Rydberg blockade on a king's graph with vacancies (39 atoms), at detuning Δ = 0

39 atoms sit on a square grid of spacing 1 (dots are empty):
  .  1  2  .  3  4  5
  6  .  7  8  9  . 10
 11 12 13 14 15 16 17
  .  .  . 18 19  . 20
 21 22 23 24  . 25  .
 26 27 28 29 30 31 32
 33 34 35 36 37 38 39
A radius of 1.6 blockades 95 pairs. No such pair may be doubly excited. In units of half the Rabi frequency, H = −Σ σˣᵢ − Δk on the allowed configurations, where k counts excited atoms and Δ = 0. Bound the lowest energy E₀.

Bounds, including those on Hψ/ψ, ⟨k⟩ and the cliques' levels, are rounded outwards (lower ones down, upper ones up). Widths come from the printed bounds.

Keeping the blockade only inside the cliques {1,2,7}, {3,8,9}, {4,5,10}, {6,11,12}, {13}, {14,15,18,19}, {16,17,20}, {21,22,26,27}, {23,24,28}, {25}, {29,30,36,37}, {31,32,38,39}, {33}, {34,35} enlarges the space, which can only lower the energy. Each clique is then a superatom whose drive grows as √size, with lowest level −√4 = −2, −√3 > −1.733, −√2 > −1.415 and −√1 = −1, so E₀ ≥ −4×2 − 6×1.733 − 1.415 − 3×1 = −22.813. Keeping it inside the larger parts {1…19} and {20…39}, with 1806 and 1843 states, certified diagonalization gives E₀ ≥ −9.387 − 9.449 = −18.836.

Off-diagonal elements are ≤ 0, so E₀ ≥ min Hψ/ψ for any ψ > 0 (Barta). The N(k) configurations with k excitations leave at most F(k) atoms free to be excited. Take ψ = 0.6ᵏ. Then Hψ/ψ (last column) is lowest for an excited set that leaves the most free:
k | N | F | −k/0.6 − 0.6F ≥
0 | 1 | 39 | −23.4
1 | 39 | 36 | −23.27
2 | 646 | 33 | −23.14
3 | 5977 | 30 | −23
4 | 34,212 | 27 | −22.87
5 | 126,907 | 24 | −22.74
6 | 311,079 | 21 | −22.6
7 | 505,185 | 19 | −23.07
8 | 537,926 | 15 | −22.34
9 | 367,541 | 13 | −22.8
10 | 156,061 | 10 | −22.67
11 | 39,443 | 7 | −22.54
12 | 5591 | 4 | −22.4
13 | 390 | 2 | −22.87
14 | 9 | 0 | −23.34
So this ψ gives E₀ ≥ −23.40. From above, ψ = 0.5ᵏ weights the rows by N×0.25ᵏ, mostly k = 1 (1.9%), k = 2 (7.8%), k = 3 (18.0%), k = 4 (25.8%), k = 5 (23.9%), k = 6 (14.6%), k = 7 (5.9%) and k = 8 (1.6%). The unrounded weights give ⟨k⟩ ≥ 4.388, so E₀ ≤ −(2/0.5)⟨k⟩ ≤ −17.55.

Now let ψ be any function of k. Barta gives E₀ ≥ −22.73 if every ratio r(k) = ψ(k+1)/ψ(k) has F(k)r(k) ≤ 22.73 − k/r(k−1). Rounding each down:
  r(0) = 22.73/39 → 0.5828
  r(1) = (22.73 − 1/0.5828)/36 → 0.5837
  r(2) = (22.73 − 2/0.5837)/33 → 0.5849
  r(3) = (22.73 − 3/0.5849)/30 → 0.5866
  r(4) = (22.73 − 4/0.5866)/27 → 0.5892
  r(5) = (22.73 − 5/0.5892)/24 → 0.5934
  r(6) = (22.73 − 6/0.5934)/21 → 0.6008
  r(7) = (22.73 − 7/0.6008)/19 → 0.583
  r(8) = (22.73 − 8/0.583)/15 → 0.6005
  r(9) = (22.73 − 9/0.6005)/13 → 0.5955
  r(10) = (22.73 − 10/0.5955)/10 → 0.5937
  r(11) = (22.73 − 11/0.5937)/7 → 0.6003
  r(12) = (22.73 − 12/0.6003)/4 → 0.6849
  r(13) = (22.73 − 13/0.6849)/2 → 1.8745
and finally 22.73 − 14/1.8745 ≈ 15 ≥ 0. This is a tridiagonal eigenproblem with squared off-diagonals (k+1)F(k) = 39, 72, 99, 120, 135, 144, 147, 152, 135, 130, 110, 84, 52, 28. Rayleigh's upper bound replaces F(k) by its mean (k+1)N(k+1)/N(k), giving 39, 66.3, 83.3, 91.6, 92.7, 88.2, 79.6, 68.1, 55.3, 42.5, 30.6, 20.4, 11.8, 4.52.

Barta's and Rayleigh's bounds, each optimized separately, with parameters counted after symmetry and widths relative to the 17.58 that driving provably gains:
  ψ(k), from the two tridiagonal eigenvalues (14 parameters): [−22.73, −17.58], 29%
The larger parts do better from below, and narrow that to [−18.836, −17.58], 7.1%.

Elsewhere ψ(k) gives [−8.40, −7.64] at Δ = −4, [−39.95, −31.47] at Δ = 2 and [−281.40, −280.22] at Δ = 20. For large Δ the ends approach −14Δ − 28/Δ and −14Δ − 4.52/Δ.